A sum of squares for a p-wave superconductor on a triangle with a tail

The c are fermion operators, and n = c†c. The number of particles is free. Enclose the lowest eigenvalue E₀ of
  (a) H = −n₄ + (2c₂c₁ + c₃c₁ + c₃c₂ + c₄c₃ + 2c†₁c₂ + 2c†₁c₃ + 2c†₂c₃ − c†₃c₄ + h.c.)
  (b) H = 2n₁ + 2n₂ − n₃ + 2n₄ + (c₂c₁ + c₃c₁ + c₃c₂ + c₄c₃ − c†₁c₂ − 2c†₁c₃ − 2c†₂c₃ + c†₃c₄ + h.c.)

Bounds are rounded outwards (lower ones down, upper ones up). Unless stated otherwise, percentages come from the rounded numbers as printed.

(a) The aim is to write the energy as a constant plus squares A†A, whose means cannot be negative. H is unchanged by complex conjugation. Average the ground state over the group that this generates, and write ≃ between operators that then have equal means. Then H ≃ −n₄ + 4c₂c₁ + 2c₃c₁ + 2c₃c₂ + 2c₄c₃ + 4c†₁c₂ + 4c†₁c₃ + 4c†₂c₃ − 2c†₃c₄. Take
  A₁ = 9c₁ + 7c₂ + 5c₃ − 7c†₁ + 7c†₂
    A₁†A₁ = 98 + 32n₁ + 25n₃ + (112c₂c₁ + 35c₃c₁ − 35c₃c₂ + 112c†₁c₂ + 45c†₁c₃ + 35c†₂c₃ + h.c.) ≃ 98 + 32n₁ + 25n₃ + 224c₂c₁ + 70c₃c₁ − 70c₃c₂ + 224c†₁c₂ + 90c†₁c₃ + 70c†₂c₃
  A₂ = 2c₂ + c₃ − c₄ − 4c†₁ − c†₂ + 5c†₃ + c†₄
    A₂†A₂ = 43 − 16n₁ + 3n₂ − 24n₃ + (8c₂c₁ + 4c₃c₁ − 4c₄c₁ + 11c₃c₂ + c₄c₂ + 6c₄c₃ − 4c†₁c₂ + 20c†₁c₃ + 4c†₁c₄ + 7c†₂c₃ − c†₂c₄ − 6c†₃c₄ + h.c.) ≃ 43 − 16n₁ + 3n₂ − 24n₃ + 16c₂c₁ + 8c₃c₁ − 8c₄c₁ + 22c₃c₂ + 2c₄c₂ + 12c₄c₃ − 8c†₁c₂ + 40c†₁c₃ + 8c†₁c₄ + 14c†₂c₃ − 2c†₂c₄ − 12c†₃c₄
  A₃ = 4c₁ + 7c₂ + 11c₃ − 5c₄ − 8c†₂ + 7c†₃ + 5c†₄
    A₃†A₃ = 138 + 16n₁ − 15n₂ + 72n₃ − (32c₂c₁ − 28c₃c₁ − 20c₄c₁ − 137c₃c₂ + 5c₄c₂ − 90c₄c₃ − 28c†₁c₂ − 44c†₁c₃ + 20c†₁c₄ − 133c†₂c₃ − 5c†₂c₄ + 90c†₃c₄ + h.c.) ≃ 138 + 16n₁ − 15n₂ + 72n₃ − 64c₂c₁ + 56c₃c₁ + 40c₄c₁ + 274c₃c₂ − 10c₄c₂ + 180c₄c₃ + 56c†₁c₂ + 88c†₁c₃ − 40c†₁c₄ + 266c†₂c₃ + 10c†₂c₄ − 180c†₃c₄
Let W = 2A₁†A₁ + 5A₂†A₂ + A₃†A₃, and compare it with the energy term by term:
operator | coefficient in W | in 120H
c†₁c₂ | 2·224 + 5·(−8) + 56 = 464 | 480
c†₁c₃ | 2·90 + 5·40 + 88 = 468 | 480
c†₂c₃ | 2·70 + 5·14 + 266 = 476 | 480
c†₃c₄ | 5·(−12) − 180 = −240 | −240
c₂c₁ | 2·224 + 5·16 − 64 = 464 | 480
c₃c₁ | 2·70 + 5·8 + 56 = 236 | 240
c₃c₂ | 2·(−70) + 5·22 + 274 = 244 | 240
c₄c₃ | 5·12 + 180 = 240 | 240
n₄ | 0 | −120
n₁ | 2·32 + 5·(−16) + 16 = 0 | 0
n₃ | 2·25 + 5·(−24) + 72 = 2 | 0
n₂ | 5·3 − 15 = 0 | 0
c†₂c₄ | 5·(−2) + 10 = 0 | 0
c₄c₂ | 5·2 − 10 = 0 | 0
c₄c₁ | 5·(−8) + 40 = 0 | 0
c†₁c₄ | 5·8 − 40 = 0 | 0
1 | 2·98 + 5·43 + 138 = 549 | 0
So 120H ≃ W − 549 − 2n₃ − 120n₄ + 16c₂c₁ + 4c₃c₁ − 4c₃c₂ + 16c†₁c₂ + 12c†₁c₃ + 4c†₂c₃. As ⟨W⟩ ≥ 0 and products of n's have means in [0, 1] and the other terms in [−½, ½], E₀ ≥ (−549 − 2 − 120 − 8 − 2 − 2 − 8 − 6 − 2)/120 = −5.825.

For an upper bound, take the state (unnormalized; a ket lists its sites' occupations, and its own creation operators stand in the order of those sites):
  |1000⟩ − |0100⟩ − |0010⟩ − 3|0001⟩ + |1110⟩ + 6|1101⟩ − 5|1011⟩ + 6|0111⟩ on sites 1, 2, 3 and 4, with ⟨c†₁c₂⟩ = −31/110, ⟨c†₁c₃⟩ = −37/110, ⟨c†₂c₃⟩ = −29/110, ⟨c†₃c₄⟩ = 9/110, ⟨c₂c₁⟩ = −19/110, ⟨c₃c₁⟩ = 8/55, ⟨c₃c₂⟩ = −17/110, ⟨c₄c₃⟩ = −1/10, ⟨n₄⟩ = 53/55
This gives 4·(−31/110) + 4·(−37/110) + 4·(−29/110) − 2·(9/110) = −203/55 from the hopping, 4·(−19/110) + 2·(8/55) + 2·(−17/110) + 2·(−1/10) = −10/11 from the pairing and −53/55 from the site terms. So ⟨H⟩ = −306/55 ≤ −5.5636.

Hence −5.825 ≤ E₀ ≤ −5.5636, a gap of 5.7% of the energy that the trial state gains by hopping and pairing (4.6). Numerically (uncertified) E₀ ≈ −5.5813, so the lower bound has 93% of the slack. Of the unrounded lower bound's slack in the ground state, in shares rounded to add up, the squares in turn hold 6%, 5%, 8%, and the leftover terms 81%.

(b) Average as before. Then H ≃ 2n₁ + 2n₂ − n₃ + 2n₄ + 2c₂c₁ + 2c₃c₁ + 2c₃c₂ + 2c₄c₃ − 2c†₁c₂ − 4c†₁c₃ − 4c†₂c₃ + 2c†₃c₄. Take
  A₁ = c₁ − 4c₂ + c₃ + c†₁ + c†₂ + c†₃
    A₁†A₁ = 3 + 15n₂ + (5c₂c₁ − 5c₃c₂ − 5c†₁c₂ − 5c†₂c₃ + h.c.) ≃ 3 + 15n₂ + 10c₂c₁ − 10c₃c₂ − 10c†₁c₂ − 10c†₂c₃
  A₂ = 5c₂ − 3c₃ − 3c₄ + 3c†₁ + 4c†₂ + 9c†₃ − 3c†₄
    A₂†A₂ = 115 − 9n₁ + 9n₂ − 72n₃ − (15c₂c₁ − 9c₃c₁ − 9c₄c₁ − 57c₃c₂ + 3c₄c₂ − 36c₄c₃ + 12c†₁c₂ + 27c†₁c₃ − 9c†₁c₄ + 51c†₂c₃ + 3c†₂c₄ − 36c†₃c₄ + h.c.) ≃ 115 − 9n₁ + 9n₂ − 72n₃ − 30c₂c₁ + 18c₃c₁ + 18c₄c₁ + 114c₃c₂ − 6c₄c₂ + 72c₄c₃ − 24c†₁c₂ − 54c†₁c₃ + 18c†₁c₄ − 102c†₂c₃ − 6c†₂c₄ + 72c†₃c₄
  A₃ = 10c₁ − 6c₃ − c₄ + c†₁ + 3c†₂ + 3c†₃ − c†₄
    A₃†A₃ = 20 + 99n₁ − 9n₂ + 27n₃ + (30c₂c₁ + 36c₃c₁ − 9c₄c₁ + 18c₃c₂ + 3c₄c₂ + 9c₄c₃ − 3c†₁c₂ − 63c†₁c₃ − 9c†₁c₄ − 9c†₂c₃ + 3c†₂c₄ + 9c†₃c₄ + h.c.) ≃ 20 + 99n₁ − 9n₂ + 27n₃ + 60c₂c₁ + 72c₃c₁ − 18c₄c₁ + 36c₃c₂ + 6c₄c₂ + 18c₄c₃ − 6c†₁c₂ − 126c†₁c₃ − 18c†₁c₄ − 18c†₂c₃ + 6c†₂c₄ + 18c†₃c₄
Let W = 6A₁†A₁ + A₂†A₂ + A₃†A₃:
operator | in W | in 45H
c†₁c₂ | 6·(−10) − 24 − 6 = −90 | −90
c†₁c₃ | −54 − 126 = −180 | −180
c†₂c₃ | 6·(−10) − 102 − 18 = −180 | −180
c†₃c₄ | 72 + 18 = 90 | 90
c₂c₁ | 6·10 − 30 + 60 = 90 | 90
c₃c₁ | 18 + 72 = 90 | 90
c₃c₂ | 6·(−10) + 114 + 36 = 90 | 90
c₄c₃ | 72 + 18 = 90 | 90
n₁ | −9 + 99 = 90 | 90
n₂ | 6·15 + 9 − 9 = 90 | 90
n₃ | −72 + 27 = −45 | −45
n₄ | 0 | 90
c†₂c₄ | −6 + 6 = 0 | 0
c₄c₂ | −6 + 6 = 0 | 0
c₄c₁ | 18 − 18 = 0 | 0
c†₁c₄ | 18 − 18 = 0 | 0
1 | 6·3 + 115 + 20 = 153 | 0
So 45H ≃ W − 153 + 90n₄. Thus E₀ ≥ −17/5 = −3.4.

For an upper bound, take the state:
  3|1000⟩ + 3|0100⟩ + 6|0010⟩ − |0001⟩ − |1110⟩ on sites 1, 2, 3 and 4, with ⟨c†₁c₂⟩ = 9/56, ⟨c†₁c₃⟩ = ⟨c†₂c₃⟩ = 9/28, ⟨c†₃c₄⟩ = ⟨c₂c₁⟩ = −3/28, ⟨c₃c₁⟩ = 3/56, ⟨c₃c₂⟩ = −3/56, ⟨c₄c₃⟩ = 0, ⟨n₁⟩ = ⟨n₂⟩ = 5/28, ⟨n₃⟩ = 37/56, ⟨n₄⟩ = 1/56
This gives −2·(9/56) − 8·(9/28) + 2·(−3/28) = −87/28 from the hopping, 2·(−3/28) + 2·(3/56) + 2·(−3/56) = −3/14 from the pairing and 4·(5/28) − 37/56 + 2·(1/56) = 5/56 from the site terms. So ⟨H⟩ = −181/56 ≤ −3.2321.

Hence −3.4 ≤ E₀ ≤ −3.2321, a gap of 5.1% of the energy that the trial state gains by hopping and pairing (3.321). Numerically E₀ ≈ −3.2752, so the lower bound has 74% of the slack. The squares hold 24%, 26%, 9%, and the leftover terms 41%.